The order of the low levels of LiH₆⁷⁺ (centred octahedron, R = 1 bohr)

Two electrons move in the continuum around fixed nuclei: H(1) and H(2) are the poles of a regular octahedron and H(3), H(4), H(5) and H(6) go round its equator, all at a distance R from Li at its centre, where R = 1. In atomic units Ĥ = h₁ + h₂ + 1/r₁₂, with h = −∇²/2 − 3/r_Li − 1/r_H(1) − 1/r_H(2) − 1/r_H(3) − 1/r_H(4) − 1/r_H(5) − 1/r_H(6). Energies omit the nuclear repulsion, 6·3/1 + 12·1/1.4142 + 3·1/2 ≈ 27.985. The point group is Oh, with Li at (0, 0, 0) and H(1) at (0, 1.00, 0) and the others placed by symmetry. Levels are numbered 1¹A₁g, 2¹A₁g, … in each sector. How much of their order can be proved?

Bounds are rounded outwards (lower ones down, upper ones up). Gaps come from the printed numbers.

The states of h below −2.82 are counted by the eigenvalues above 1 of its Birman–Schwinger kernel. Expanding that in 1428 Sturmians, with a bound on the rest, shows that eigenvalue number 15 is at most 0.96, so there are only 14: 3×a₁g + 2×t₁u + eg + t₂g. Gaussian orbitals |i⟩ approximate those, and eg + t₁u + t₂g + a₁g more allow for correlation. Bounds on their residuals prove h ≥ Σ eᵢ|i⟩⟨i| − 2.82(1 − P), where P projects on all 23. These are the main ones used below, with their radius about the centre of charge, their mean inverse distance from each kind of centre (which shows where they sit) and their e:

orbital | √⟨r²⟩ | ⟨1/r_Li⟩ | ⟨1/r_H(1)⟩ | e
1a₁g | 0.550 | 3.06 | 1.00 | −10.465
1t₁u | 1.07 | 1.17 | 0.93 | −6.151
2a₁g | 1.30 | 1.43 | 0.82 | −5.416
1eg | 1.40 | 0.84 | 0.86 | −4.336
1t₂g | 1.6 | 0.76 | 0.69 | −3.780

Without repulsion a configuration has its bare energy, the sum of its e. A state with an electron outside P is only known to lie above −10.465 − 2.82 = −13.285, a ceiling on every bound from these orbitals. Bazley's projection restores part of the repulsion: by Cauchy–Schwarz, 1/r₁₂ is at least the operator that is (Q r₁₂ Q)⁻¹ on a set Q of configurations and 0 elsewhere, so that replacement lowers every level. Here Q holds all 529 products, and the true Ĥ in the same space gives upper bounds (34 s). Each gap is relative to the level's distance below the one-electron ion at −10.465.

level | leading configuration (uncertified) | its bare energy | lower | upper | gap
1¹A₁g | (1a₁g)² 98% | −10.465 − 10.465 = −20.930 | −19.268 | −19.121 | 1.7%
1³T₁u | 1a₁g 1t₁u 99% | −10.465 − 6.151 = −16.616 | −15.699 | −15.671 | 0.54%
1¹T₁u | 1a₁g 1t₁u 98% | −10.465 − 6.151 = −16.616 | −15.527 | −15.450 | 1.5%
1³A₁g | 1a₁g 2a₁g 99% | −10.465 − 5.416 = −15.881 | −15.060 | −15.040 | 0.44%
2¹A₁g | 1a₁g 2a₁g 94% | −10.465 − 5.416 = −15.881 | −14.834 | −14.724 | 2.6%
1³Eg | 1a₁g 1eg over 99% | −10.465 − 4.336 = −14.801 | −14.041 | −14.011 | 0.85%
1¹Eg | 1a₁g 1eg 98% | −10.465 − 4.336 = −14.801 | −14.032 | −13.986 | 1.3%
1³T₂g | 1a₁g 1t₂g 99% | −10.465 − 3.780 = −14.245 | −13.563 | −13.528 | 1.1%
1¹T₂g | 1a₁g 1t₂g 98% | −10.465 − 3.780 = −14.245 | −13.551 | −13.515 | 1.2%

The same calculation puts every other level at −13.285 or above, so exactly 2·1 + 1·2 + 3·3 + 1·6 + 2·9 = 37 states lie lower, counting each level's spin and spatial degeneracy. The proved order is 1¹A₁g < 1³T₁u < 1¹T₁u < 1³A₁g < 2¹A₁g < {1³Eg, 1¹Eg} < {1³T₂g, 1¹T₂g}, with overlapping enclosures in braces.

Separate Temple–Lehmann bounds with correlated Gaussians narrow 1¹A₁g to [−19.13432, −19.13311], 1³T₁u to [−15.675133, −15.674328], 1¹T₁u to [−15.46171, −15.46040] and 2¹A₁g to [−14.771, −14.737].

Where one configuration makes up at least half of both a triplet and a singlet of the same symmetry, the best of these enclosures test Hund's rule. The means are those of the pure configuration in each spin:

configuration | levels | ⟨r₁₂⟩ | ⟨1/r₁₂⟩ | singlet − triplet | lower level
1a₁g 1t₁u | 1³T₁u, 1¹T₁u | 1.20, 1.03 | 0.970, 1.24 | [0.212618, 0.214733] | triplet
1a₁g 2a₁g | 1³A₁g, 2¹A₁g | 1.33, 1.27 | 0.862, 1.21 | [0.269, 0.323] | triplet
1a₁g 1eg | 1³Eg, 1¹Eg | 1.42, 1.41 | 0.807, 0.852 | [−0.021, 0.055] | undecided
1a₁g 1t₂g | 1³T₂g, 1¹T₂g | 1.57, 1.56 | 0.737, 0.766 | [−0.023, 0.048] | undecided